Magnetization steps of spins 3/2 on a polyhedron of 8 triangles and 3 hexagons

All 12 sites have spin s = 3/2. H = Σ J Sᵢ·Sⱼ over 21 bonds:
J = 1 on the path 1–2–…–12, 1–8, 1–10, 2–4, 3–5, 3–12, 4–6, 5–12, 7–9, 8–10, 9–11
Bound the lowest energy E(S) of each total spin. With M the total Sᶻ, which M are provably the ground state's in H − hM?

Bounds on E(S) are rounded outwards (lower ones down, upper ones up), and the largest ε is rounded up. Gaps, steps and percentages come from the printed numbers.

The polarized state has E(18) = 21×2.25 = 47.25. A magnon Σ uᵢS⁻ᵢ lowers this by ε if εuᵢ = Σⱼ J sⱼ(uᵢ − uⱼ). Here Σⱼ J sⱼ is 4.5 on {1,2,6,7,11,12} and 6 on {3,4,5,8,9,10}, which leads to ε(ε − 6)(ε² − 9ε + 9)(ε² − (21/2)ε + 81/4)²(ε² − (27/2)ε + 171/4)² = 0. The largest ε is the top root of ε² − (27/2)ε + 171/4, just under 8.4271 (2-fold). With each spin split into 2s spins 1/2, magnons are bosons whose hard cores and SᶻSᶻ repulsion (J > 0) only raise the energy, so E(18 − k) ≥ 47.25 − 8.4271k, and ε is the saturation field.

For S = 16, split H − 9M into solvable pieces, whose minima add up to a lower bound. S(A) sums the spins on the sites A, and a ⊗ b → c gives the sizes of two spins and of their sum. M′ is a piece's own M:
  S₁·S₂ − 4.5M′ is least at 3/2 ⊗ 3/2 → 3: 2.25 − 4.5×3 = −11.25; likewise S₆·S₇ and S₁₁·S₁₂
  0.5 S(1,8,10)² − 4.5M′ is least at spin 7/2: 0.5×15.75 − 4.5×(7/2) = −7.875; likewise S(2,3,4)², S(3,5,12)², S(4,5,6)², S(7,8,9)² and S(9,10,11)²
The pieces' fields total 2×4.5 = 9 on every site. Subtract the squares' s(s+1) terms, 33.75. The sum is −3×11.25 − 6×7.875 − 33.75 = −114.75, so at M = S, E(S) ≥ −114.75 + 9S.

A moment bound minimizes ⟨H⟩ requiring only ⟨O†O⟩ ≥ 0 for spin polynomials O of a given degree (at degree 3, scalars and vectors on connected sites), and that S² acts as S(S+1) in the moments used. From degree 2 it also uses two facts about a sector's lowest state: ⟨[H, Sᵢ·Sⱼ×Sₖ]⟩ = 0, and ⟨[O, [H, O]]⟩ ≥ 0 for O = Σ c Sᵢ·Sⱼ. At S = 16 the sizes are 10 (<0.1 s), 232 (0.3 s) and 1151 (2 s) moments. Certified bounds on E(S), with the pieces retuned for each S:
S | multiplets | magnons ≥ | pieces ≥ | degree 1 ≥ | degree 2 ≥ | degree 3 ≥ | trial ≤
17 | 11 | 38.822 | 38.250 | 24.371 | 38.503 | 38.806 | 38.823
16 | 66 | 30.395 | 29.250 | 16.548 | 30.249 | 30.566 | 30.686
15 | 286 | 21.968 | 20.522 | 9.208 | 22.488 | 22.880 | 23.116
14 | 989 | 13.541 | 13.250 | 2.348 | 15.216 | 15.667 | 15.974
13 | 2871 | 5.114 | 6.250 | −4.036 | 8.431 | 8.923 | 9.326
12 | 7216 | −3.313 | −0.750 | −9.947 | 2.130 | 2.646 | 3.133
11 | 16,016 | −11.740 | −6.750 | −15.386 | −3.689 | −3.161 | −2.571
10 | 31,812 | −20.167 | −12.250 | −20.359 | −9.027 | −8.498 | −7.812
9 | 57,068 | −28.594 | −17.250 | −24.867 | −13.887 | −13.362 | −12.586
8 | 93,016 | −37.021 | −22.250 | −28.914 | −18.269 | −17.750 | −16.883
7 | 138,216 | −45.449 | −26.750 | −32.504 | −22.170 | −21.657 | −20.720
6 | 187,396 | −53.876 | −30.750 | −35.637 | −25.586 | −25.077 | −24.100
5 | 231,308 | −62.303 | −33.750 | −38.319 | −28.513 | −28.004 | −27.014
4 | 258,192 | −70.730 | −36.750 | −40.549 | −30.951 | −30.431 | −29.456
3 | 256,816 | −79.157 | −39.750 | −42.331 | −32.898 | −32.351 | −31.462
2 | 220,286 | −87.584 | −41.750 | −43.667 | −34.349 | −33.763 | −33.025
1 | 149,226 | −96.011 | −42.750 | −44.556 | −35.300 | −34.667 | −34.068
0 | 52,844 | −104.438 | −42.750 | −45.001 | −35.758 | −35.068 | −34.593

Relative to the spectrum's width, about 47.25 + 34.593 = 81.843, the worst gaps to the trial energies are 85% for magnons (at S = 0), 11% for pieces (at S = 2), 18% for degree 1 (at S = 17), 1.8% for degree 2 (at S = 5) and 1.2% for degree 3 (at S = 5).

M = S is lowest wherever its trial energy − hS is below the lower bound − hS′ of every other spin S′. That proves these steps below saturation:
  M = 15 between h = 23.116 − 15.667 = 7.449 and 30.566 − 23.116 = 7.45
  M = 16 between h = 30.686 − 22.88 = 7.806 and 38.822 − 30.686 = 8.136
  M = 17 between h = 38.823 − 30.566 = 8.257 and 47.25 − 38.823 = 8.427
The widest of these, at 8/9 of the full M, spans 3.9% of the saturation field. The table leaves M = 0, 1, 2, 3, 4, 5, 6, 7, 8, 9, 10, 11, 12, 13 and 14 undecided.